Casimir bounds for spins 5/2 on a 13-site fragment of the kagome lattice

All 13 sites have spin s = 5/2. H = Σ J Sᵢ·Sⱼ over 15 bonds:
J = 1 on 1–4, 1–5, 2–8, 3–4, 3–9, 5–6, 6–10, 7–11
J = −1 on 2–3, 4–5, 4–9, 5–10, 6–7, 8–12, 11–13
Bound E₀, the lowest of its 1.3×10¹⁰ energies, by splitting H into solvable pieces.

Bounds are rounded outwards (lower ones down, upper ones up). Gaps, the slack and its shares come from the printed numbers.

If H is a sum of pieces, E₀ is at least the sum of their lowest eigenvalues. S(A) sums the spins on the sites A, so S(A)² = Σ s(s+1) + 2Σ Sᵢ·Sⱼ. Two such spins of sizes a and b, coupled to c (written a ⊗ b → c), have S(A)·S(B) = [c(c+1) − a(a+1) − b(b+1)]/2. Images are under (2 7)(3 6)(4 5)(8 11)(9 10)(12 13).

Minimizing each bond, E₀ ≥ −8×(5/2)×(5/2 + 1) − 7×(5/2)×(5/2) = −113.75. That would need S₁·S(4,5) = −2×8.75 = −17.5, below its minimum −15.

A star is a site with some of its neighbours. A linear program shares the couplings among stars:
  S₁·S(4,5) ≥ −(5/2)×(5 + 1) = −15
  S₃·S(4,9) ≥ −(5/2)×(5 + 1) = −15; likewise S₆·S(5,10)
  −S₂·S₃ ≥ −(5/2)×(5/2) = −6.25; likewise S₆·S₇
  S₂·S₈ ≥ −(5/2)×(5/2 + 1) = −8.75; likewise S₇·S₁₁
  −S₄·S₅ ≥ −(5/2)×(5/2) = −6.25
  −S₄·S₉ ≥ −(5/2)×(5/2) = −6.25; likewise S₅·S₁₀
  −S₈·S₁₂ ≥ −(5/2)×(5/2) = −6.25; likewise S₁₁·S₁₃
So E₀ ≥ −15 − 2×15 − 2×6.25 − 2×8.75 − 6.25 − 2×6.25 − 2×6.25 = −106.25. Triangles such as S(1,4,5)² gain nothing.

Any state's mean energy bounds E₀ from above. A collinear state with 4, 5, 8…13 down satisfies every bond and gives −15×6.25 = −93.75. In a coupled state Sᵢ acts as gᵢS(A) (projection theorem), with g = 1 at first. Joining A to B adds the energy K times the product S(A)·S(B), where K = Σ J gᵢgⱼ over the bonds between them:
  Align S(4,5,9,10) to 10: g = 1/4, inner bonds −3×1×6.25 = −18.75.
  Align S(6,7) to 5: g = 1/2, inner bonds −1×6.25 = −6.25.
  Align S(8,12) to 5: g = 1/2, inner bonds −1×6.25 = −6.25.
  Align S(11,13) to 5: g = 1/2, inner bonds −1×6.25 = −6.25.
  S₁ with S(4,5,9,10), 5/2 ⊗ 10 → 15/2: product (63.75 − 8.75 − 110)/2 = −27.5, K = 2×1×(1/4) = 0.5, energy −13.75; g scales by (8.75 − 27.5)/63.75 = −5/17 and 22/17.
  S(1,4,5,9,10) with S(11,13), 15/2 ⊗ 5 → 25/2: product (168.75 − 63.75 − 30)/2 = 37.5, K = 0, energy 0; g scales by (63.75 + 37.5)/168.75 = 3/5 and 2/5.
  S(1,4,5,9,10,11,13) with S(6,7), 25/2 ⊗ 5 → 15/2: product (63.75 − 168.75 − 30)/2 = −67.5, K = 2×1×(33/170)×(1/2) + 1×(1/5)×(1/2) = 5/17, energy −675/34; g scales by (168.75 − 67.5)/63.75 = 27/17 and −10/17.
  S(1,4,5,6,7,9,10,11,13) with S₃, 15/2 ⊗ 5/2 → 5: product (30 − 63.75 − 8.75)/2 = −21.25, K = 2×1×(891/2890) = 891/1445, energy −891/68; g scales by (63.75 − 21.25)/30 = 17/12 and −5/12.
  S(1,3…7,9,10,11,13) with S(8,12), 5 ⊗ 5 → 10: product (110 − 30 − 30)/2 = 25, K = 0, energy 0; g scales by 1/2 and 1/2.
  S(1,3…13) with S₂, 10 ⊗ 5/2 → 15/2: product (63.75 − 110 − 8.75)/2 = −27.5, K = −1×(−5/24) + 1×(1/4) = 11/24, energy −605/48.
So E₀ ≤ −18.75 − 3×6.25 − 13.75 − 675/34 − 891/68 − 605/48 < −96.81, with S = 15/2.

method | certified E₀ | relative gap to −100.34
15 bonds | ≥ −113.75 | 13%
+ 37 stars | ≥ −106.25 | 5.9%
+ 3 triangles | ≥ −106.25 | 5.9%
+ mixtures of S(A)², S(B)², S(A)·S(B) on pairs, ≤ 6 connected sites, stars or bicliques (0.2 s) | ≥ −106.25 | 5.9%
SDP, ⟨O†O⟩ ≥ 0 for O linear in the spins (42 moments, <0.1 s) | ≥ −131.26 | 31%
SDP, O quadratic (1611 moments, 2 s) | ≥ −100.51 | 0.17%
collinear | ≤ −93.75 | 6.6%
coupled | ≤ −96.81 | 3.5%
matrix-product state (80 multiplets kept, S = 15/2, 2 s) | ≤ −100.34 | 0

Uncertified ⟨Sᵢ·Sⱼ⟩, averaged over images, in the matrix-product state (coupled state in brackets): −7.13 (−6.88) on 1–4, 5.84 (5.99) on 2–3, −7.57 (−6.81) on 2–8, −6.93 (−6.55) on 3–4, −7.42 (−6.55) on 3–9, 6.04 (6.25) on 4–5, 6.14 (6.25) on 4–9, 6.11 (6.25) on 8–12. The last split's slack, −100.34 + 106.25 = 5.91, divides among its pieces by how far their means in that state (from unrounded correlations) exceed their minima:
piece | mean | minimum | share with images
S₂·S₈ | −7.57 | −8.75 | 40%
S₃·S(4,9) | −14.35 | −15 | 22%
−S₂·S₃ | −5.84 | −6.25 | 14%
S₁·S(4,5) | −14.27 | −15 | 12%
−S₈·S₁₂ | −6.11 | −6.25 | 5%
−S₄·S₉ | −6.14 | −6.25 | 4%
−S₄·S₅ | −6.04 | −6.25 | 4%
Rounding makes the shares total 101%.